Is Seidl's plan optimal for four electrons with a softened Coulomb repulsion?

On a continuous line, the unit cells from x = 0 to 12 have constant densities ρ = A 0.15, B 0.15, C 0.3, D 0.5, E 0.55, F 0.5, G 0.3, H 0.15, J 0.15, K 0.25, L 0.45, M 0.55. Pairs at distance d repel with w = 1/√(d² + 4). V is the least mean repulsion of any plan, a joint distribution of the 4 positions with density ρ.

Bounds on V are rounded outwards (lower ones down, upper ones up), and percentages come from the printed numbers. Numbers after “at least” are rounded down, and those after “within” up, as is the constant κ.

With ∫xρ = 25.8 and ∫x²ρ ≈ 211.83, the mean d² of a pair is at most (2/3)(211.83 − 665.64/4) ≈ 30.3, which would need a fixed centre of mass. As w is falling and convex in d², V ≥ 1.024.

The running totals of ρ are 0.15, 0.3, 0.6, 1.1, 1.65, 2.15, 2.45, 2.6, 2.75, 3, 3.45, 4. Seidl's plan puts particles where they reach t, t + 1, t + 2 and t + 3, for t uniform in (0, 1), moving linearly through
t | positions | repulsion, at the unrounded positions
0 | 0, 3.8, 5.7, 10 | 1.223
0.1 | 0.67, 4, 5.9, 10.22 | 1.264
0.15 | 1, 4.09, 6, 10.33 | 1.286
0.3 | 2, 4.36, 6.5, 10.67 | 1.348
0.45 | 2.5, 4.64, 7, 11 | 1.356
0.6 | 3, 4.91, 8, 11.27 | 1.347
0.65 | 3.1, 5, 8.33, 11.36 | 1.341
0.75 | 3.3, 5.2, 9, 11.55 | 1.338
1 | 3.8, 5.7, 10, 12 | 1.350
Integrating over t gives V ≤ 1.32725. The plan would be optimal if w were convex in d, but w is concave below d ≈ 1.41. The tangent at d = 2.55 stays under w down to 0, and using it on that stretch makes w convex and gives V ≥ 1.32262. The two differ because neighbours come within 1.90.

A plan on cell centres becomes a continuous one, with the same distances, when all particles slide together across their cells. This one gives V ≤ 1.342:
probability | cells | d | repulsion, rounded
0.1 | ADFL | 3, 5, 10, 2, 7, 5 | 0.2774 + 0.1857 + 0.0981 + 0.3536 + 0.1374 + 0.1857 = 1.2379
0.05 | AEFL | 4, 5, 10, 1, 6, 5 | 0.2236 + 0.1857 + 0.0981 + 0.4472 + 0.1581 + 0.1857 = 1.2984
0.15 | BEGL | 3, 5, 9, 2, 6, 4 | 0.2774 + 0.1857 + 0.1085 + 0.3536 + 0.1581 + 0.2236 = 1.3069
0.15 | CEGL | 2, 4, 8, 2, 6, 4 | 0.3536 + 0.2236 + 0.1213 + 0.3536 + 0.1581 + 0.2236 = 1.4338
0.15 | CEHM | 2, 5, 9, 3, 7, 4 | 0.3536 + 0.1857 + 0.1085 + 0.2774 + 0.1374 + 0.2236 = 1.2862
0.05 | DEJM | 1, 5, 8, 4, 7, 3 | 0.4472 + 0.1857 + 0.1213 + 0.2236 + 0.1374 + 0.2774 = 1.3926
0.1 | DFJM | 2, 5, 8, 3, 6, 3 | 0.3536 + 0.1857 + 0.1213 + 0.2774 + 0.1581 + 0.2774 = 1.3735
0.25 | DFKM | 2, 6, 8, 4, 6, 2 | 0.3536 + 0.1581 + 0.1213 + 0.2236 + 0.1581 + 0.3536 = 1.3683

For a lower bound, take any plan and round each coordinate up or down at random, independently and without bias, to a mesh of spacing h. That adds a variance of h²/6 on average, so if w″ ≤ κ the repulsion rises by at most κh²/6 for each pair, or κh² in all. Here w″ peaks at d² = 6, and κ = 0.0253 suffices. Whatever the plan, each cell's weight goes equally to its ends, giving node occupations m. So for any potential u on the nodes, the rounded plan costs at least the mesh bound, Σmu + min(repulsion − Σu), minimized over all their configurations. For h = 1, with an optimal u rounded:
x = 0, 1, 2, 3, 4, 5, 6, 7, 8, 9, 10, 11, 12: m = 0.075, 0.15, 0.225, 0.4, 0.525, 0.525, 0.4, 0.225, 0.15, 0.2, 0.35, 0.5, 0.275; u = 0, 0.092, 0.219, 0.346, 0.48, 0.5, 0.465, 0.389, 0.329, 0.324, 0.334, 0.263, 0.153
Rounded down, Σmu is 1.3941 and the minimum is −0.0650, with particles at 2, 4, 7 and 11.

Finer meshes, with upper bounds from sliding plans across cells of side h (the best of which stands for V in gap/V), give
h | nodes | mesh bound | κh², rounded up | V ≥ | V ≤ | gap/V | time
1 | 13 | 1.329 | 0.026 | 1.303 | 1.342 | 2.9% | 0.02 s
1/2 | 25 | 1.3272 | 0.0064 | 1.3208 | 1.3318 | 0.83% | 0.03 s
1/4 | 49 | 1.32746 | 0.00159 | 1.32587 | 1.32822 | 0.18% | 0.3 s
1/8 | 97 | 1.32724 | 0.00040 | 1.32684 | 1.32752 | 0.051% | 2 s

The best of these bounds are 1.32684 ≤ V ≤ 1.32725, so Seidl's plan is within 0.031%, but not proved optimal. Changing the range in w = 1/√(d² + s), and taking the better of the mesh h = 1/8 and the bounds from Seidl's plan:
s | V ≥ | V ≤ | Seidl's plan | which is
0.25 | 1.5843 | 1.5844 | 1.5844 | optimal, as the tangent at d = 0.64 leaves w unchanged at all its distances
1 | 1.5151 | 1.5152 | 1.5152 | optimal, as the tangent at d = 1.28 leaves w unchanged at all its distances
9 | 1.147939 | 1.148182 | 1.148601 | too high by at least 0.036%
36 | 0.77972 | 0.77979 | 0.78528 | too high by at least 0.70%